Weighted clusters for the SU(3) Heisenberg model on a four-coordinated tetragonal net, J = (1, 0.5, 0.5)

SU(3) spins, each with three colours, sit on an infinite four-coordinated tetragonal net. Its 3D cell has eight sites (A1 to A8), and A3(−1,0,0) is A3 shifted by (−1,0,0) cells. Each cell's 16 bonds form three symmetry classes:
class 1, J₁ = 1: A1–A3, A2–A5, A4–A6, A7–A8 (making dimers)
class 2, J₂ = 0.5: A1–A3(−1,0,0), A1–A3(0,−1,0), A2–A5(1,0,0), A2–A5(0,−1,0), A4–A6(1,0,0), A4–A6(0,−1,0), A7–A8(1,0,0), A7–A8(0,1,0) (making chains)
class 3, J₃ = 0.5: A1–A2, A3–A4, A5–A8(0,0,1), A6–A7 (making dimers)
H = Σ J Pᵢⱼ counts each bond once. Pᵢⱼ swaps two sites' colours. Bound the ground-state energy per site, e.

Bounds are rounded outwards (lower ones down, upper ones up). Unless stated otherwise, gaps and percentages come from the printed numbers.

Let p₁, p₂, p₃ be the means of ⟨P⟩ over each class. Then e = 0.5 p₁ + 0.5 p₂ + 0.25 p₃. The contents of Young diagrams with at most three rows show p₁ ≥ −1 on a bond and p₁ + 2p₂ + p₃ ≥ −2 on a four-arm star (A1, A2, A3, A3(−1,0,0), A3(0,−1,0)). Multiplying by 0.25 and 0.25 and summing gives e ≥ −0.7500.

Any state bounds e from above. These repeat a unit along the given cell vectors, perhaps with commuting or disjoint gates on top, so that interval arithmetic can evaluate them on the infinite lattice.
optimized unit | repeated by | e ≤
eight unentangled spins | (1,0,0) (0,1,0) (0,0,1) | 10⁻⁶
one 10-site and one 6-site cluster | (1,1,0) (1,−1,0) (0,0,1) | −0.3711
one 10-site and one 6-site cluster joined by four 3-site and two 2-site gates | (1,1,0) (1,0,−1) (1,−1,0) | −0.3963

For Anderson's cluster bound, spread one cell's total couplings, 4 for p₁, 4 for p₂ and 2 for p₃, over the matching terms in a cluster, to make an operator W. Averaged over its symmetry copies, ⟨W⟩ = 8e in the ground state, so e ≥ λ/8 for its lowest eigenvalue λ. The weights can be tuned, and other terms added with weights that cancel over equivalent places, since neither changes that average. These are five of 38 clusters tried with tuned weights, each the best trade-off of bound and simplicity in its size range, except III, picked as a weaker contrast:
I, A1 with its four neighbours and one further site: A1, A3, A2, A3(−1,0,0), A3(0,−1,0), A1(0,−1,0)
II, a class-1 bond with its six neighbours: A1, A3, A1(0,1,0), A3(−1,0,0), A1(1,0,0), A3(0,−1,0), A2, A4
III, a class-3 bond with its six neighbours: A1, A2, A3, A5, A3(−1,0,0), A5(1,0,0), A3(0,−1,0), A5(0,−1,0)
IV, A1 with its four neighbours and four further sites: A1, A3, A2, A3(−1,0,0), A3(0,−1,0), A1(−1,0,0), A1(0,1,0), A1(1,0,0), A4
V, A1 with its four neighbours and six further sites: A1, A3, A2, A3(−1,0,0), A3(0,−1,0), A1(−1,0,0), A1(0,−1,0), A1(0,1,0), A1(1,0,0), A4, A5

The table has certified lower bounds on e, with the number of free weights in brackets. The gap is from a row's best bound to the best trial state's energy, relative to 0.8130, that state's depth below the infinite-temperature energy 5/12.
cluster | sites | bonds by class | equal weights | tuned weights | added pair terms | added three-site terms | gap | seconds
I | 6 | 2+2+1 | −0.7286 | −0.7195 (2) | −0.7136 (3) | −0.7130 (4) | 39% | 0.3
II | 8 | 1+4+2 | −0.6615 | −0.6615 (1) | −0.6615 (2) | none free | 33% | 0.3
III | 8 | 2+4+1 | −0.7242 | −0.7242 (1) | −0.7200 (2) | none free | 40% | 0.4
IV | 9 | 2+4+2 | −0.7327 | −0.6427 (5) | −0.6340 (16) | −0.6331 (45) | 29% | 4
V | 11 | 4+4+2 | −0.7733 | −0.6270 (7) | −0.6212 (29) | not run | 28% | 17
On V, tuned weights close 39% of the gap from −0.7733 and added pair terms 1.5%. The 6 sites of I beat the 8 of III by 0.007.

Number the sites of V from 1 to 11. Each row's terms share its weight evenly.
for | terms | equal weight | mean in a ground state of that W | tuned weight
p₁ | 1–2 | 1 | −0.047 | 3.21
p₁ | 3–11 | 1 | −0.943 | 0.26
p₁ | 4–6 | 1 | −0.943 | 0.27
p₁ | 5–7 | 1 | −0.943 | 0.26
p₂ | 1–4 | 1 | −0.470 | 1.12
p₂ | 1–5 | 1 | −0.470 | 1.12
p₂ | 2–8 | 1 | −0.963 | 0.88
p₂ | 2–9 | 1 | −0.439 | 0.88
p₃ | 1–3 | 1 | −0.470 | 1.12
p₃ | 2–10 | 1 | −0.497 | 0.88
Equal weights let p₁ be −0.943 on 3–11 but −0.047 on the equivalent 1–2. Tuning gives these two terms the weights 0.26 and 3.2, and both means become −0.801 in a mixture of the tuned W's lowest states. For the Young diagrams [6,4,1], [5,4,2], [6,3,2], [4,4,3], [5,3,3], W's lowest levels are −5.0161, −5.0157, −4.9843, −4.9689, −4.9228, and no other sector goes below the least of them. With these rounded weights, interval Cholesky factorization proves W ≥ −5.0162, so e ≥ −0.6271. The table's −0.6270 comes from a separate certificate, with the weights tuned to seven decimals.

That optimum still tells apart operators that the lattice makes equivalent. Added terms equalize the sets (a), (b) and (c) in turn, each the best of up to four tried, using six of the 22 further free weights.
set | added terms | mean just before its turn | weight
(a) | P on 1–7 | 0.335 | 0.1
(a) | P on 1–8 | 0.139 | 0.02
(a) | P on 2–4 | 0.154 | −0.12
(b) | P on 1–10 | 0.174 | 0.02
(b) | P on 1–11 | 0.346 | 0.1
(b) | P on 2–3 | 0.159 | −0.12
(c) | P on 1–6 | 0.330 | 0.1
(c) | P on 1–9 | 0.232 | 0.02
(c) | P on 2–5 | 0.188 | −0.12
The ten earlier weights are now 3.64, 0.12, 0.12, 0.12, 1.18, 1.18, 0.82, 0.82, 1.18, 0.82. With this rounding, W ≥ −4.9844, so e ≥ −0.6231, a gain of 0.004. With unrounded weights, the three steps bring 45%, 32% and 23% of the gain. The table's −0.6212 comes from a separate certificate, with all 29 free weights tuned to seven decimals.

The best lower bound is the table's entry for V with added pair terms, whose certificate isn't printed. So −0.6212 ≤ e ≤ −0.3963, which is 0.3963 to 0.6212 below the unentangled state's 0.
uncertified mean | optimum of cluster V | best trial state | difference × coefficient in e
p₁ | −0.7129 | −0.8589 | −0.0730
p₂ | −0.3504 | 0.1427 | 0.2466
p₃ | −0.3579 | −0.1527 | 0.0513
The last column adds up to 0.2249, which is cluster V's gap.

Retuning cluster IV, without added terms, at other values of J₂ gives these bounds, beside its uncertified means:
J₂ | e ≥ | p₁ | p₂ | p₃
−0.1 | −0.6873 | −0.96 | 0.51 | −0.62
0.1 | −0.6192 | −0.97 | 0.15 | −0.60
0.3 | −0.6114 | −0.94 | −0.07 | −0.48
0.7 | −0.7219 | −0.52 | −0.60 | −0.17
0.9 | −0.8574 | −0.34 | −0.74 | −0.08
1.3 | −1.1853 | −0.11 | −0.88 | 0.04
Used as a trial state at another J₂, the original ground state has energy e + (p₂)(J₂ − 0.5), which can't be below that row's bound. Since e ≤ −0.3963, J₂ = 1.3 gives p₂ ≥ (−1.1853 + 0.3963)/0.8 ≥ −0.987 and J₂ = −0.1 gives p₂ ≤ (−0.6873 + 0.3963)/(−0.6) ≤ 0.485.